A Delsarte–Yudin test of 8 mutually unbiased bases in dimension 9 as a ground state of 1/r² on ℂP⁸

N = 72 pure states of a system with 9 levels act as classical particles. Unit vectors x and y have the distance r = √(1 − |⟨x,y⟩|²). The energy E sums 1/r² over all 2556 pairs, and E₀ is its minimum. The candidate is 8 of the 10 mutually unbiased bases that are known to exist here.

Bounds are rounded outwards (lower ones down, upper ones up). Unlike other decimals, differences from a bound (also as percentages) use its printed value.

A vector is orthogonal to the 8 others of its basis, and has squared overlap 1/9 with the 63 in other bases.

With t = |⟨x,y⟩|², a pair has f(t) = 1/(1 − t). The zonal polynomials of ℂP⁸ are P₁ = (9t − 1)/8, P₂ = (55t² − 20t + 1)/36, P₃ = (286t³ − 198t² + 33t − 1)/120, … Decimals are calculated from unrounded values, and then rounded.
t | partners n | f | P₁ | P₂ | P₃
0 | 8 | 1 | −1/8 | 1/36 | −1/120
1/9 | 63 | 9/8 | 0 | −11/729 | 56/10935
So E/N = ½ Σ n f = 631/16. The candidate's structure factors S_k = 1 + Σ n P_k are S₁ = 0, S₂ = 22/81, S₃ = 1526/1215, so it's a 1-design. Any configuration's S_k are sums of squares, and for h = Σ c_k P_k,
2E/N = 72c₀ − h(1) + Σ n (f − h) + Σ_(k≥1) c_k S_k.
A bound needs h ≤ f and c₁, c₂, … ≥ 0.

Interpolating f at its own 0, 1/9, 1/9 gives Newton coefficients 1, 9/8, 81/64, and h = 91/80 + (113/88) P₁ + (729/880) P₂. It proves E₀/N ≥ 39.3250, and misses the candidate by (c₂S₂)/2 ≈ 0.113.

With S₁ = 0 the 71 partners have the mean t = 7/71, so Jensen's inequality suggests a tangent there. At t = 7/71, f = 71/64 and f′ = 5041/4096, so the tangent is h = 5183/4608 + (5041/4608) P₁. The slack f − h = (5041/4096)(t − 7/71)²/(1 − t) is nonnegative on [0, 1). Hence E₀/N ≥ (72c₀ − h(1))/2 = (72 × 5183/4608 − 71/32)/2, and
39.3828 ≤ E₀/N ≤ 39.4375.

These bounds differ by 0.0547, which is 4.8% of the 1.13 saved over random positions. Of the slack, 87.5% comes from t = 0 and 12.5% from t = 1/9. The candidate is not a ground state: numerical descent reaches a verified E/N ≤ 39.4135, which is below the candidate's E/N by 0.0240, or 44% of the gap. So 39.3828 ≤ E₀/N ≤ 39.4135.